A donor with 49 nuclei, in a field

An electron spin 1/2 has H = 300 Sᶻ + Σ A S·I (model values, MHz) with 1 × ⁷⁵As (I = 3/2, A = 24), 6 × ²⁹Si (I = 1/2, A = 6), 6 × ²⁹Si (I = 1/2, A = 3), 12 × ²⁹Si (I = 1/2, A = 2) and 24 × ²⁹Si (I = 1/2, A = 1). Bound the lowest energy E at M = Sᶻ + Σ Iᶻ = −18, 0 and 13.

Bounds are rounded outwards (lower ones down, upper ones up), and the pieces' minima and the coefficients in Hψ/ψ are rounded down. Gains and percentages come from the printed bounds.

A star of bonds has no sign problem, so by Perron–Frobenius each group's total spin K is maximal in the lowest state, K = (3/2, 3, 3, 6, 12). Give each a piece A S·K + βSᶻ − μm, with m = Sᶻ + Kᶻ. These sum to H − μM if Σβ = 300 + 4μ, and then E ≥ μM + the sum of their minima. Their lower Breit–Rabi levels are −A/4 − μm − ½√(A²(K+½)² + 2Aβm + β²), or AK/2 ± β/2 − μm in the stretched states m = ±(K+½). With μ = 0, β = (179, 57, 28, 23, 13) gives E ≥ −109.607 − 38.243 − 18.877 − 17.850 − 12.743 = −197.32 at every M.

Barta's bound is E ≥ min Hψ/ψ for any ψ > 0, with the off-diagonal elements made negative. View a group as 2K qubits with n up, and take ψ = Π zⁿ. To the diagonal energy, flip-flops add −Σ|A|z(2K − n)/2 with the electron up, and −Σ|A|n/(2z) with it down.

M = −18. The basis state Sᶻ = −1/2, Kᶻ = (3/2, 2, −3, −6, −12) gives E ≤ −(300 + 24×3/2 + 6×2 − 3×3 − 2×6 − 1×12)/2 = −157.5. With μ = −2.7 the minima are:
  A = 24, β = 165.8, at m = 1: −6 + 2.7 − ½√(48² + 7958.4 + 165.8²) ≥ −100.450
  A = 6, β = 77.4, at m = 3/2: −1.5 + 4.05 − ½√(21² + 1393.2 + 77.4²) ≥ −41.680
  A = 3, β = 17.5, at m = −5/2: −0.75 − 6.75 − ½√(10.5² − 262.5 + 17.5²) ≥ −13.705
  A = 2, β = 16.4, at m = −13/2 (stretched): 6 − 8.2 − 17.55 ≥ −19.750
  A = 1, β = 12.1, at m = −25/2 (stretched): 6 − 6.05 − 33.75 ≥ −33.800
So E ≥ −100.450 − 41.680 − 13.705 − 19.750 − 33.800 + 48.6 = −160.785. With z = (5.1, 4.56, 0.695, 0.376, 0.158), Hψ/ψ is at least:
  electron up, Σn = 7: −171.843 + 73.2n₁ + 16.68n₂ + 2.542n₃ + 1.376n₄ + 0.579n₅, least at (0, 0, 0, 0, 7): −167.79
  electron down, Σn = 8: −106.5 − 14.353n₁ − 3.658n₂ − 3.659n₃ − 3.66n₄ − 3.665n₅, least at (3, 0, 0, 0, 5): −167.884
So E ≥ −167.884 by Barta. Diagonalizing 708 states certifies [−159.2720, −159.2719], with ⟨Kᶻ⟩ ≈ (1.49, 1.99, −2.99, −5.99, −12.00).

M = 0. The basis state Sᶻ = −1/2, Kᶻ = (3/2, 3, 3, 5, −12) gives E ≤ −(300 + 24×3/2 + 6×3 + 3×3 + 2×5 − 1×12)/2 = −180.5. With μ = −0.8 the minima are:
  A = 24, β = 156, at m = 1: −6 + 0.8 − ½√(48² + 7488 + 156²) ≥ −97.569
  A = 6, β = 49, at m = 5/2: −1.5 + 2 − ½√(21² + 1470 + 49²) ≥ −32.333
  A = 3, β = 23.8, at m = 5/2: −0.75 + 2 − ½√(10.5² + 357 + 23.8²) ≥ −14.826
  A = 2, β = 37, at m = 9/2: −0.5 + 3.6 − ½√(13² + 666 + 37²) ≥ −20.374
  A = 1, β = 31, at m = −23/2: −0.25 − 9.2 − ½√(12.5² − 713 + 31²) ≥ −19.503
So E ≥ −97.569 − 32.333 − 14.826 − 20.374 − 19.503 = −184.605. With z = (4.29, 4.29, 4.29, 4.29, 1), Hψ/ψ is at least:
  electron up, Σn = 25: −227.25 + 63.48n₁ + 15.87n₂ + 7.935n₃ + 5.29n₄ + n₅, least at (0, 0, 0, 1, 24): −197.96
  electron down, Σn = 26: −106.5 − 14.798n₁ − 3.7n₂ − 1.85n₃ − 1.234n₄ − n₅, least at (3, 6, 6, 11, 0): −197.768
So E ≥ −197.96 by Barta. Diagonalizing 5084 states certifies [−182.0000, −181.9999], with ⟨Kᶻ⟩ ≈ (1.50, 3.00, 2.99, 5.00, −11.99).

M = 13. The basis state Sᶻ = −1/2, Kᶻ = (3/2, 3, 3, 6, 0) gives E ≤ −(300 + 24×3/2 + 6×3 + 3×3 + 2×6)/2 = −187.5. With μ = −0.5 the minima are:
  A = 24, β = 154, at m = 1: −6 + 0.5 − ½√(48² + 7392 + 154²) ≥ −96.895
  A = 6, β = 47, at m = 5/2: −1.5 + 1.25 − ½√(21² + 1410 + 47²) ≥ −32.110
  A = 3, β = 24, at m = 5/2: −0.75 + 1.25 − ½√(10.5² + 360 + 24²) ≥ −15.673
  A = 2, β = 19, at m = 11/2: −0.5 + 2.75 − ½√(13² + 418 + 19²) ≥ −13.145
  A = 1, β = 54, at m = −3/2: −0.25 − 0.75 − ½√(12.5² − 162 + 54²) ≥ −27.974
So E ≥ −96.895 − 32.110 − 15.673 − 13.145 − 27.974 − 6.5 = −192.297. With z = (5.18, 5.18, 9.01, 14, 29), Hψ/ψ is at least:
  electron up, Σn = 38: −770.31 + 74.16n₁ + 18.54n₂ + 15.015n₃ + 15n₄ + 15n₅, least at (0, 0, 2, 12, 24): −200.28
  electron down, Σn = 39: −106.5 − 14.317n₁ − 3.58n₂ − 1.667n₃ − 1.072n₄ − 0.518n₅, least at (3, 6, 6, 12, 12): −200.013
So E ≥ −200.28 by Barta. Diagonalizing 2357 states certifies [−189.03700, −189.03699], with ⟨Kᶻ⟩ ≈ (1.50, 3.00, 2.99, 5.98, 0.04).

Each bound's distance from the upper end of E's enclosure, relative to that end's gain below the basis state. The last two bounds optimize a log ψ that is quadratic in the n's:
M | gain | pieces | Barta | quadratic, lower | quadratic, upper
−18 | 1.7719 | 85% | 486% | −159.66 (22%) | −159.2685 (0.19%)
0 | 1.4999 | 174% | 1064% | −182.44 (29%) | −181.9987 (0.080%)
13 | 1.53699 | 212% | 731% | −189.67 (41%) | −189.03630 (0.045%)